How a potential on S7 polarizes the rest of pyridine-2-thione

Pyridine-2-thione, C₅H₅NS, is the planar ring NH–C(S)–CH–CH–CH–CH, numbered 1 to 6 in that order, with S7 on C2. The ring atoms lie on a circle in the yz plane, with z pointing from its centre to N1 and numbers increasing from +z towards +y, and outside bonds are radial. It has N1–C2 = 1.38, C2–C3 = 1.44, C3–C4 = 1.37, C4–C5 = 1.43, C5–C6 = 1.37, C6–N1 = 1.36, C2–S7 = 1.68, N–H = 1.01 and C–H = 1.09 Å. Ĥ is the Coulomb Hamiltonian of 8 π electrons (50 more are frozen) in 7 orbitals: π₁² π₂² π₃² π₄² of Hartree–Fock (RHF) in cc-pVDZ, and the 3 virtual π combinations closest to the STO-3G space. Its rounded integrals define a finite-basis problem, not the continuum one. Energies are in Eh, with totals counted from E(RHF) = −644.241 Eh. The Fock levels are π₁ −0.603 (49% on N1), π₂ −0.434 (36% on C4), π₃ −0.408 (24% on C2), π₄ −0.279 (57% on S7), π₅ 0.156 (32% on C4), π₆ 0.214 and π₇ 0.401 (24% on C4). Percentages are uncertified weights of orbitals on atoms and, below, of vectors in excitations i → a of the RHF determinant (only the largest are listed).

ψ is the lowest of 490 ¹A′ states (in Cs), with energy E₀. Let O_b be the number of π electrons on atom b, in Löwdin-orthogonalized projections of the valence STO-3G functions. Adding −εO_a to Ĥ, where a is S7, changes ⟨O_b⟩ by εR_b to first order. Bound R_b, first when b is C4. Bounds are rounded outwards. Widths are taken from the printed bounds; other table entries, intermediate steps and diagnostics use unrounded values.

As an exception, the self-response's ratio to the uncoupled one comes from the printed numbers. Its range is rounded outwards.

R_b = 2⟨f|K⁻¹|g⟩, where K = Ĥ − E₀, and f and g are the parts of O_aψ and O_bψ orthogonal to ψ. An untimed diagonalization, then verified, supplies ψ and the gap in K ⪰ Δ for each symmetry in which f has a part:
symmetry | states | lowest state | Δ | f consists of | ‖f‖ | ‖g‖ | ⟨f, g⟩
¹A′ | 489 | 75% π₄ → π₅ | 0.214 | 33% π₄ → π₅ and 26% π₄ → π₆ | 0.5243 | 0.6023 | −0.0207

For any x and y, with residuals r = f − Kx and s = g − Ky, J = ⟨f, y⟩ + ⟨x, s⟩ is off by ⟨r|K⁻¹|s⟩. As ‖2K⁻¹ − 1/Δ‖ ≤ 1/Δ, R_b lies in 2J + (⟨r, s⟩ ± ‖r‖‖s‖)/Δ (Barnsley–Robinson). With x = y = 0 this is (−0.02066 ± 0.5243×0.6023)/0.214 ≈ [−1.58, 1.38]. Taking x = f/ω, with f's mean excitation energy ω = 0.303, and y likewise, gives −0.1947 + (−0.002494 ± 0.1975×0.1514)/0.214 ≈ [−0.35, −0.06]. Later rows make J stationary in larger spaces: the span of O_cψ over all atoms c, or excitations of the determinant. Widths are relative to the uncertified R_b = −0.221.
x and y | dimension | ms | 2J | centre shift | ± | R_b | relative width | R_a
x = y = 0 | 0 | 2 | 0 | −0.097 | 1.476 | [−1.58, 1.38] | 1340% | [0.00, 2.57]
x ∝ f, y ∝ g | 1 | 3 | −0.195 | −0.012 | 0.14 | [−0.35, −0.06] | 131% | [1.81, 2.19]
span of all O_cψ | 6 | 3 | −0.209 | −0.007 | 0.102 | [−0.32, −0.11] | 95% | [1.90, 2.13]
singles | 12 | 4 | −0.144 | −0.105 | 0.837 | [−1.09, 0.59] | 760% | [1.27, 3.61]
up to doubles | 90 | 5 | −0.186 | −0.071 | 0.602 | [−0.86, 0.35] | 548% | [1.62, 3.26]
up to triples | 254 | 6 | −0.216 | −0.019 | 0.074 | [−0.31, −0.16] | 68% | [1.92, 2.32]
up to quadruples | 419 | 9 | −0.2212 | −0.0005 | 0.017 | [−0.239, −0.204] | 16% | [1.976, 2.042]
up to quintuples | 479 | 9 | −0.22119 | −0.00038 | 0.00064 | [−0.2223, −0.2209] | 0.63% | [1.9831, 1.9914]

The 6 vectors made from the correlated ψ give an interval 5.8 times narrower than the 90 excitations of the determinant.

For all atoms, beside the uncertified sum over uncoupled RHF orbitals:
b | bonds from S7 | ⟨f, g⟩ | uncoupled | x ∝ f, y ∝ g | span of all O_cψ | up to quintuples | first of all the trial spaces to fix the sign
S7 | 0 | 0.2749 | 1.182 | [1.81, 2.19] | [1.90, 2.13] | [1.9831, 1.9914] | x ∝ f, y ∝ g
C2 | 1 | −0.1768 | −0.663 | [−1.11, −0.77] | [−1.05, −0.81] | [−0.9208, −0.9162] | x ∝ f, y ∝ g
N1 | 2 | −0.0445 | −0.212 | [−0.62, −0.28] | [−0.63, −0.37] | [−0.5039, −0.4987] | x ∝ f, y ∝ g
C3 | 2 | −0.0115 | −0.038 | [−0.23, 0.06] | [−0.20, 0.01] | [−0.08299, −0.08216] | up to triples
C4 | 3 | −0.0207 | −0.146 | [−0.35, −0.06] | [−0.32, −0.11] | [−0.2223, −0.2209] | x ∝ f, y ∝ g
C6 | 3 | −0.0031 | −0.010 | [−0.18, 0.11] | [−0.15, 0.07] | [−0.0508, −0.0487] | up to quadruples
C5 | 4 | −0.0183 | −0.112 | [−0.35, −0.07] | [−0.33, −0.12] | [−0.2142, −0.2127] | x ∝ f, y ∝ g

Alternation of the sign with the number of bonds provably fails at N1, C3 and C5. By the best bounds on R_a, the self-response is 1.67 to 1.69 times the uncoupled one.